Building Bazley's bound for ¹Σ⁺, ³Σ⁺ and ³Π in CLi⁷⁺ at R = 1.5 bohr

Two electrons move in the continuum around fixed nuclei: C and Li are a distance R apart, where R = 1.5. In atomic units Ĥ = h₁ + h₂ + 1/r₁₂, with h = −∇²/2 − 6/r_C − 3/r_Li. Energies omit the nuclear repulsion, 18/1.5 = 12. The point group is C∞v, of whose rotations about the z axis only multiples of 45° are used to sort the states. In each of the sectors ¹Σ⁺ (totally symmetric), ³Σ⁺ and ³Π (transforming like x), the levels are E₀ ≤ E₁ ≤ …, with each multiplet counted once. Which configurations carry the lower bound on E₀?

Bounds are rounded outwards (lower ones down, upper ones up). Gaps and percentages come from the printed numbers.

The states of h below −1.8 are counted by the eigenvalues above 1 of its Birman–Schwinger kernel. Expanding that in 1300 Sturmians, with a bound on the rest, shows that eigenvalue number 33 is at most 0.978, so there are only 32: 12×σ + 6×π + 3×δ + φ. Gaussian orbitals |i⟩ approximate those, and 2×π + 4×σ more, marked °, allow for correlation. Bounds on their residuals prove h ≥ Σ eᵢ|i⟩⟨i| − 1.8(1 − P), where P projects on all 40. These are the main ones used below, with their radius about the centre of charge, their mean inverse distance from each kind of centre (which shows where they sit) and their e:

orbital | √⟨r²⟩ | ⟨1/r_C⟩ | ⟨1/r_Li⟩ | e
1σ | 0.573 | 6.00 | 0.67 | −20.014
2σ | 1.00 | 0.84 | 2.69 | −8.754
1π | 0.967 | 1.51 | 0.68 | −6.434
3σ | 0.922 | 1.45 | 1.47 | −6.429
4σ | 1.3 | 1.56 | 0.51 | −5.994
2π | 1.4 | 0.79 | 0.96 | −4.321
5σ | 1.8 | 0.63 | 0.84 | −3.877
3π | 2.0 | 0.73 | 0.46 | −3.270
8σ | 2.4 | 0.74 | 0.36 | −3.026
4π | 2.0 | 0.62 | 0.67 | −2.737
5π | 2.7 | 0.48 | 0.52 | −2.428
9σ | 3.1 | 0.41 | 0.47 | −2.248
6π | 3.4 | 0.44 | 0.32 | −1.983
11σ | 3.9 | 0.44 | 0.26 | −1.848
7π° | 1.2 | 2.31 | 0.75 | −0.882
13σ° | 1.8 | 1.11 | 1.09 | −0.672
8π° | 1.6 | 1.98 | 0.67 | −0.143
15σ° | 1.5 | 1.25 | 4.36 | 0.759
16σ° | 1.3 | 5.67 | 1.00 | 1.258

Without repulsion a configuration has its bare energy, the sum of its e. A state with an electron outside P is only known to lie above −20.014 − 1.8 = −21.814, a ceiling on every bound from these orbitals. Bazley's projection restores part of the repulsion: by Cauchy–Schwarz, 1/r₁₂ is at least the operator that is (Q r₁₂ Q)⁻¹ on a set Q of configurations and 0 elsewhere, so that replacement lowers every level. A bound is set either by an eigenvalue of the matrix inside Q or by something left outside. Q starts from the lowest configuration. Each later step adds the lowest one outside if that holds the bound down, and otherwise the one that gains most at that step. The first few give a certificate: with their bare energies D on a diagonal and a rounded matrix M ≥ Q r₁₂ Q, completing squares in D + M⁻¹ − x leaves as many negative ones as there are eigenvalues below x. That is done with the exact M⁻¹ and shown rounded, without terms under 0.0005, and rounding M and x can leave it a little below the table's row for the same configurations. The conclusions use each table's last row, and not these short certificates.

¹Σ⁺ has 16·17/2 (σ⊗σ) + 8·9/2 (π⊗π) + 3·4/2 (δ⊗δ) + 1·2/2 (φ⊗φ) = 179 configurations. From above, 128 correlated Gaussians give −36.4150, which leaves 3.6130 to recover from bare (1σ)².

added to Q | its bare energy | bound set by | E₀ ≥ | recovered
(1σ)² | −20.014 − 20.014 = −40.028 | Q's matrix | −37.286 | 75.9%
1σ 16σ° | −20.014 + 1.258 = −18.756 | Q's matrix | −37.234 | 77.3%
1σ 4σ | −20.014 − 5.994 = −26.008 | Q's matrix | −37.163 | 79.3%
1σ 3σ | −20.014 − 6.429 = −26.443 | Q's matrix | −37.131 | 80.2%
1σ 8σ | −20.014 − 3.026 = −23.040 | Q's matrix | −37.106 | 80.9%
1σ 11σ | −20.014 − 1.848 = −21.862 | Q's matrix | −37.080 | 81.6%
1σ 15σ° | −20.014 + 0.759 = −19.255 | Q's matrix | −37.045 | 82.6%
all 179 |  | Q's matrix | −36.788 | 89.7%

For the first three, with x = −37.175:

rows of M | rows of M⁻¹, to four decimals | diagonal of D + M⁻¹ − x
0.366  −0.080  −0.083 | 2.8658  0.3034  0.2965 | 0.0128
−0.080  0.873  −0.120 | 0.3034  1.1984  0.1827 | 19.6174
−0.083  −0.120  0.925 | 0.2965  0.1827  1.1314 | 12.2984

The quadratic form is about 19.617(v₂ + 0.015v₁ + 0.009v₃)² + 12.297(v₃ + 0.024v₁)² + 0.0011v₁². Outside Q nothing is below 1σ 2σ at −28.768, so E₀ ≥ −37.175, against the table's −37.163.

³Σ⁺ has 16·15/2 (σ⊗σ) + 8·7/2 (π⊗π) + 3·2/2 (δ⊗δ) = 151 configurations. From above, 256 correlated Gaussians give −27.9784, which leaves 0.7896 to recover from bare 1σ 2σ.

added to Q | its bare energy | bound set by | E₀ ≥ | recovered
1σ 2σ | −20.014 − 8.754 = −28.768 | Q's matrix | −28.051 | 90.8%
1σ 3σ | −20.014 − 6.429 = −26.443 | Q's matrix | −28.024 | 94.2%
1σ 5σ | −20.014 − 3.877 = −23.891 | Q's matrix | −28.017 | 95.1%
1σ 13σ° | −20.014 − 0.672 = −20.686 | Q's matrix | −28.015 | 95.4%
1σ 9σ | −20.014 − 2.248 = −22.262 | Q's matrix | −28.012 | 95.7%
2σ 3σ | −8.754 − 6.429 = −15.183 | Q's matrix | −28.010 | 96.0%
2σ 4σ | −8.754 − 5.994 = −14.748 | Q's matrix | −28.008 | 96.3%
all 151 |  | Q's matrix | −27.996 | 97.8%

For the first three, with x = −28.019:

rows of M | rows of M⁻¹, to four decimals | diagonal of D + M⁻¹ − x
1.395  −0.294  −0.163 | 0.7686  0.2107  0.0629 | 0.0196
−0.294  1.069  0.012 | 0.2107  0.9933  0.0115 | 2.5693
−0.163  0.012  1.951 | 0.0629  0.0115  0.5177 | 4.6457

The quadratic form is about 4.646(v₃ + 0.014v₁ + 0.002v₂)² + 2.569(v₂ + 0.082v₁)² + 0.0015v₁². Outside Q nothing is below 1σ 4σ at −26.008, so E₀ ≥ −28.019, against the table's −28.017.

³Π has 16·8 (σ⊗π) + 8·3 (π⊗δ) + 3·1 (δ⊗φ) = 155 configurations. From above, 256 correlated Gaussians give −25.1502, which leaves 1.2978 to recover from bare 1σ 1π.

added to Q | its bare energy | bound set by | E₀ ≥ | recovered
1σ 1π | −20.014 − 6.434 = −26.448 | Q's matrix | −25.326 | 86.5%
1σ 3π | −20.014 − 3.270 = −23.284 | Q's matrix | −25.299 | 88.5%
1σ 2π | −20.014 − 4.321 = −24.335 | Q's matrix | −25.283 | 89.8%
1σ 8π° | −20.014 − 0.143 = −20.157 | Q's matrix | −25.268 | 90.9%
1σ 6π | −20.014 − 1.983 = −21.997 | Q's matrix | −25.252 | 92.2%
1σ 7π° | −20.014 − 0.882 = −20.896 | Q's matrix | −25.246 | 92.6%
1σ 5π | −20.014 − 2.428 = −22.442 | Q's matrix | −25.237 | 93.3%
all 155 |  | Q's matrix | −25.191 | 96.9%

For the first three, with x = −25.285:

rows of M | rows of M⁻¹, to four decimals | diagonal of D + M⁻¹ − x
0.892  −0.219  −0.189 | 1.1823  0.1347  0.1329 | 0.0193
−0.219  1.815  0.109 | 0.1347  0.5686  −0.0232 | 2.5696
−0.189  0.109  1.571 | 0.1329  −0.0232  0.6541 | 1.6041

The quadratic form is about 2.570(v₂ + 0.052v₁ − 0.009v₃)² + 1.604(v₃ + 0.084v₁)² + 0.0010v₁². Outside Q nothing is below 1σ 4π at −22.751, so E₀ ≥ −25.285, against the table's −25.283.

Taking out of the full Q every configuration with an orbital of one symmetry lowers the bounds by:

orbitals | ¹Σ⁺ | ³Σ⁺ | ³Π
σ | 3.240 (to bare (1σ)²) | 0.772 (to bare 1σ 2σ) | 1.257 (to bare 1σ 1π)
π | 0.073 | 0.002 | 1.257 (to bare 1σ 1π)
δ | under 0.001 | under 0.001 | 0.004
φ | under 0.001 | unused | under 0.001

The full bounds took 10 s. In the vector that attains each (uncertified), the slack comes from the projected repulsion and from replacing h by e. Those two parts reach from the unrounded bound up to that vector's own true energy, and so need not add up to the gap to the Gaussians' upper bound. That gap is also given relative to the ionization energy (the ion's ground energy, from a separate trial function, less this level's upper bound: −20.003 + 36.415 = 16.412 for ¹Σ⁺, −20.003 + 27.978 = 7.975 for ³Σ⁺, −20.003 + 25.150 = 5.147 for ³Π).

sector | leading weights | true − projected repulsion | ⟨h₁ + h₂⟩ − bare | gap
¹Σ⁺ | (1σ)² 0.995, 1σ 4σ 0.0013, 1σ 16σ° 0.0010 | 3.5188 − 3.1600 = 0.3588 | 0.0371 | 0.3730 (2.3%)
³Σ⁺ | 1σ 2σ 0.991, 1σ 3σ 0.0082, 1σ 5σ 0.00033 | 0.7517 − 0.7498 = 0.0019 | 0.0155 | 0.0176 (0.22%)
³Π | 1σ 1π 0.976, 1σ 2π 0.013, 1σ 3π 0.0066 | 1.2136 − 1.1880 = 0.0256 | 0.0258 | 0.0408 (0.79%)